Temple and Lehmann bounds for a string-breaking potential for bottomonium in the s wave

In the continuum in three dimensions, H = −0.2∇² + V(r), in GeV and GeV⁻¹, for two quarks of mass 5, with V(r) = −0.5/r + 2(1 − e^(−0.1r)). Bound the lowest level E with ℓ = 0, using N-term polynomials in r times r e^(−1.5r) or in r² times r e^(−0.7r²) as reduced radial functions. Errors are relative to the binding energy below V(∞) = 2.

Bounds are rounded outwards (lower ones down, upper ones up), and Temple's parameter ρ is rounded down. Errors and the gap come from the printed numbers; errors marked "under" are worst cases, rounded up.

Temple's bound, E ≥ ⟨H⟩ − σ²/(ρ − ⟨H⟩) with σ² = ⟨H²⟩ − ⟨H⟩², follows from (H − E)(H − ρ) ≥ 0. It needs a ρ above ⟨H⟩ and no higher than the rest of this sector's spectrum. Interval arithmetic shows V ≥ 0.5866 − 0.966/r. That Coulomb potential, a constant plus 0.2[−b/r] with b = 4.83, adds 0.2[−b²/(2n + 2)²] to that constant for n nodes. It therefore has its second level at 0.5866 + 0.2[−(4.83/4)²] ≈ 0.2950, so take ρ = 0.29. For reference, node counting gives −0.11665140 < E < −0.11665139. The tables give the N-term Ritz upper bound, that state's variance and Temple bound, and Lehmann's lower bound. Brackets give errors from the middle of the node count's interval.

For u = r e^(−1.5r), Hu/u = 0.1/r + 1.55 − 2e^(−0.1r). ⟨1/r⟩ = 3/2 = 1.5 and ⟨e^(−0.1r)⟩ = 27000/29791 ≈ 0.906314, so ⟨H⟩ ≈ −0.112628. The square is 0.01/r² + 0.31/r + 2.4025 − 0.4e^(−0.1r)/r − 6.2e^(−0.1r) + 4e^(−0.2r), so ⟨H²⟩ ≈ 0.04500 + 0.46500 + 2.40250 − 0.56191 − 5.61915 + 3.29590 ≈ 0.02734 and σ² ≈ 0.01465. Temple subtracts 0.01465/0.4026 ≈ 0.03639.
With u normalized and ru added, the matrices of 1, H and H² are S ≈ [[1, 1], [1, 1.33333]], H ≈ [[−0.112628, −0.104156], [−0.104156, 0.103239]] and G ≈ [[0.027337, −0.0367522], [−0.0367522, 0.343374]]. From the unrounded entries, Ritz's equation is λ² − 0.484143λ − 0.0674284 ≈ 0. Lehmann's bound, the best Temple bound in the span, is the root below ρ of det(G − ρH − λ(H − ρS)), here λ² − 3.59728λ − 0.454933 ≈ 0.
N | Ritz | its σ² | its Temple bound | Lehmann
1 | −0.1126 (0.19%) | 0.0147 | −0.150 (1.6%) | −0.150 (1.6%)
2 | −0.1129 (0.18%) | 0.0197 | −0.162 (2.1%) | −0.1224 (0.27%)
3 | −0.11633 (0.015%) | 0.00106 | −0.1190 (0.11%) | −0.11718 (0.025%)
4 | −0.1166445 (0.00033%) | 0.000126 | −0.11696 (0.015%) | −0.116725 (0.0035%)
6 | −0.11665065 (0.000035%) | 6.64×10⁻⁶ | −0.116667 (0.00074%) | −0.1166542 (0.00013%)
8 | −0.116651383 (under 9×10⁻⁷%) | 3.10×10⁻⁷ | −0.11665215 (0.000036%) | −0.11665151 (5.4×10⁻⁶%)
At N = 8 (60 ms), the Ritz state's innermost 1% of probability carries 86% of σ², and its outermost 1% carries 2%. The node count's ρ = 0.431 would take Lehmann's bound to −0.116651467 (3.4×10⁻⁶%).

For u = r e^(−0.7r²), Hu/u = −0.5/r + 2.84 − 0.392r² − 2e^(−0.1r). ⟨1/r⟩ = 0.4√35/√π ≈ 1.3351162, ⟨r²⟩ = 15/14 ≈ 1.0714286 and ⟨e^(−0.1r)⟩ ≈ 0.90977237, so ⟨H⟩ ≈ −0.0671029. The square is 0.25/r² − 2.84/r + 8.0656 + 0.392r − 2.22656r² + 0.153664r⁴ + 2e^(−0.1r)/r − 11.36e^(−0.1r) + 1.568r²e^(−0.1r) + 4e^(−0.2r), so ⟨H²⟩ ≈ 0.7000000 − 3.7917301 + 8.0656000 + 0.3738325 − 2.3856000 + 0.2940000 + 2.4794229 − 10.3350141 + 1.4806487 + 3.3160055 ≈ 0.197165 and σ² ≈ 0.19266. Temple subtracts 0.19266/0.35710 ≈ 0.5395.
Adding r²u gives S ≈ [[1, 1.07143], [1.07143, 1.91327]], H ≈ [[−0.0671029, −0.0725526], [−0.0725526, 0.446799]] and G ≈ [[0.197165, 0.0827001], [0.0827001, 0.561867]]. From the unrounded entries, Ritz's equation is λ² − 0.619208λ − 0.0460540 ≈ 0. Lehmann's is λ² − 0.907210λ − 0.765253 ≈ 0.
N | Ritz | its σ² | its Temple bound | Lehmann
1 | −0.067 (2.3%) | 0.193 | −0.61 (23%) | −0.61 (23%)
2 | −0.067 (2.3%) | 0.192 | −0.61 (23%) | −0.54 (20%)
3 | −0.096 (0.98%) | 0.174 | −0.55 (20%) | −0.40 (13%)
4 | −0.098 (0.88%) | 0.178 | −0.56 (21%) | −0.39 (13%)
6 | −0.105 (0.55%) | 0.170 | −0.54 (20%) | −0.35 (11%)
8 | −0.1092 (0.35%) | 0.162 | −0.52 (19%) | −0.34 (11%)
At N = 8 (1.2 s), the Ritz state's innermost 1% of probability carries 82% of σ², and its outermost 1% carries 1%.

With ρ = 0.29, the tables give at best −0.11665151 ≤ E ≤ −0.116651383, a gap of 6.0×10⁻⁶%.